Onsager's lower bound for Rf³⁰⁺

The rutherfordium ion Rf³⁰⁺ has 74 electrons and a fixed nucleus, with H = Σᵢ(−½∇ᵢ² − 104/rᵢ) + W (continuum, nonrelativistic, atomic units), where W sums 1/rᵢⱼ over 2701 pairs. Bound its lowest energy E by replacing W with a one-electron potential.

Bounds are rounded outwards (lower ones down, upper ones up). Gaps and percentages come from the printed numbers.

The Hartree–Fock determinant [Xe] 4f¹⁴ 5d⁶ ⁵D gives E ≤ −33963. Its repulsion, 10250, is a spherical Hartree energy of 10743 less X = 493 for exchange and self-interaction. Dropping W leaves hydrogenic shells with 2, 8, 18, 32 and 14 electrons, so E ≥ −104²(2/2 + 8/8 + 18/18 + 32/32 + 14/50) ≥ −46293.

Smear each electron into a unit cloud ∝ exp(−|x − xᵢ|²/s²). By Newton's theorem two clouds repel by at most 1/rᵢⱼ, and the 74 clouds minus any screening charge σ have positive Coulomb energy, a square that we drop. If σ is a sum of Gaussians with charges q and radii a,

W ≥ Σᵢu(rᵢ) − D,  u(r) = Σq erf(r/√(a² + s²))/r − 1/(√(2π)s),  D = ΣΣqq′/√(π(a² + a′²)).

The electrons are now independent, so E is at least the sum of the 74 lowest levels of −½∇² − 104/r + u, less D. One Gaussian, with q = 61.2, a = 0.16 and s = 0.044, makes u = 61.2 erf(r/√0.027536)/r − 1/(0.044√(2π)) and D = 61.2²/(0.16√(2π)) ≤ 9338.84. Sturm counts bound the levels from below, per electron: 1s² −5002.31, 2s² −963.46, 2p⁶ −958.32, 3s² −273.66, 3p⁶ −265.30, 3d¹⁰ −247.09, 4s² −111.94, 4p⁶ −106.44, 4d¹⁰ −94.59, 4f¹⁴ −74.19, 5s² −66.07, 5p⁶ −63.56, 5d⁶ −58.43, so E ≥ −26002.64 − 9338.84 ≥ −35342.

Mean radii run from 0.015 to 0.61, so let each electron take, at each r, the allowed s that makes u largest. Each row refits the parameters (the first four rows start from the later ones), and its gap is measured from −33963.

Gaussians in σ | total charge | allowed widths | E ≥ | gap | gap/X | seconds
1 | 61.2 | 0.044 | −35342 | 1379 | 2.80 | 1
4 | 74.2 | 0.036 | −34883 | 920 | 1.87 | 1
4 | 74.2 | 0.022, 0.067 | −34592 | 629 | 1.28 | 1
5 | 74.23 | 0.017, 0.038, 0.089 | −34517 | 554 | 1.12 | 2
1 | 59.9 | all | −35097 | 1134 | 2.30 | 0.9
2 | 69.8 | all | −34504 | 541 | 1.10 | 1
3 | 72 | all | −34451 | 488 | 0.990 | 3
4 | 73.7 | all | −34440 | 477 | 0.968 | 3
5 | 73.9 | all | −34439 | 476 | 0.966 | 4

Of the first row's gap, more Gaussians alone remove 33%, free widths alone 18%, and both 65%.

With the single width 0.036, (q, a) = (5.2, 0.043), (14, 0.085), (32.1, 0.21), (22.9, 0.46) gives D ≤ 10266.94 and, per electron, the lower bounds 1s² −4922.41, 2s² −916.31, 2p⁶ −902.91, 3s² −265.79, 3p⁶ −255.22, 3d¹⁰ −231.44, 4s² −98.94, 4p⁶ −93.41, 4d¹⁰ −81.96, 4f¹⁴ −65.31, 5s² −50.74, 5p⁶ −48.26, 5d⁶ −43.42, so E ≥ −24616.04 − 10266.94 ≥ −34883.

The last row's (q, a) = (1.5, 0.013), (5.1, 0.036), (13.9, 0.088), (33.3, 0.22), (20.1, 0.49) gives D ≤ 10568.11 (the unrounded sum of self-energies near 69.0, 288, 876, 2011, 329 and cross terms near 226, 264, 256, 69.4, 841, 860, 235, 2204, 633, 1406). At a few radii, with one term for each Gaussian and the smeared electron's self-energy last, adding the terms as rounded:

r | best s | u(r) | screened charge 104 − ru
0.01 | 0.010 | 92 + 150 + 176 + 171 + 46 − 40 = 595 | 98.1
0.02 | 0.013 | 66 + 138 + 173 + 170 + 46 − 31 = 562 | 92.8
0.05 | 0.022 | 29.8 + 92.4 + 156.9 + 167.1 + 46.1 − 18.1 = 474.2 | 80.3
0.1 | 0.034 | 15.0 + 50.8 + 120.4 + 158.1 + 45.5 − 11.7 = 378.1 | 66.2
0.2 | 0.058 | 7.5 + 25.5 + 69.0 + 130.9 + 43.6 − 6.9 = 269.6 | 50.1
0.5 | 0.15 | 3.00 + 10.20 + 27.80 + 66.07 + 33.46 − 2.66 = 137.87 | 35.1
1 | 0.36 | 1.50 + 5.10 + 13.90 + 33.27 + 19.70 − 1.11 = 72.36 | 31.6

Its lowest levels, beside those of the bare nucleus:

subshell | electrons | −104²/2n² | level ≥ | running sum
1s | 2 | −5408 | −4828.10 | −9656.20
2s | 2 | −1352 | −892.25 | −11440.70
2p | 6 | −1352 | −869.78 | −16659.38
3s | 2 | −601 | −260.81 | −17181.00
3p | 6 | −601 | −249.16 | −18675.96
3d | 10 | −601 | −226.91 | −20945.06
4s | 2 | −338 | −94.34 | −21133.74
4p | 6 | −338 | −88.61 | −21665.40
4d | 10 | −338 | −77.74 | −22442.80
4f | 14 | −338 | −62.51 | −23317.94
5s | 2 | −216 | −43.74 | −23405.42
5p | 6 | −216 | −41.13 | −23652.20
5d | 6 | −216 | −36.32 | −23870.12

So E ≥ −23870.12 − 10568.11 ≥ −34439, and the gap of 476 is 1.4% of the upper bound's size and 4.6% of the repulsion. Deleting each Gaussian in turn, without refitting, costs 64, 346, 1149, 2392 and 353.

Evaluating each step in the determinant splits the gap (uncertified):

source | first row | last row
smearing | 584 | 207
square: clouds about their spherical mean | 357 | 265
square: that mean minus σ | 375 | 1
the rest: orbital relaxation, mesh and rounding | 63 | 3

The hole energy, u minus the potential of σ, stands in for exchange. Per electron:

orbital | ⟨r⟩ | s there | exchange | hole energy | ratio
1s | 0.015 | 0.011 | −36.8 | −56.7 | 1.5
2s | 0.060 | 0.024 | −15.5 | −27.0 | 1.7
2p | 0.051 | 0.022 | −15.5 | −29.9 | 1.9
3s | 0.15 | 0.046 | −8.15 | −14.7 | 1.8
3p | 0.14 | 0.044 | −8.03 | −15.5 | 1.9
3d | 0.12 | 0.039 | −7.89 | −16.4 | 2.1
4s | 0.31 | 0.085 | −4.48 | −8.15 | 1.8
4p | 0.31 | 0.085 | −4.33 | −8.31 | 1.9
4d | 0.30 | 0.082 | −4.06 | −8.42 | 2.1
4f | 0.28 | 0.077 | −3.68 | −8.50 | 2.3
5s | 0.58 | 0.18 | −2.04 | −4.10 | 2.0
5p | 0.59 | 0.18 | −1.85 | −4.06 | 2.2
5d | 0.61 | 0.19 | −1.67 | −3.91 | 2.3

Summed over the determinant's electrons, hole energies overshoot exchange by 40, 109, 143, 142 and 31 in shells n = 1, 2, 3, 4 and 5. The gap is 14 times the 5d orbital's binding energy, 34.9, far too coarse for ionization energies.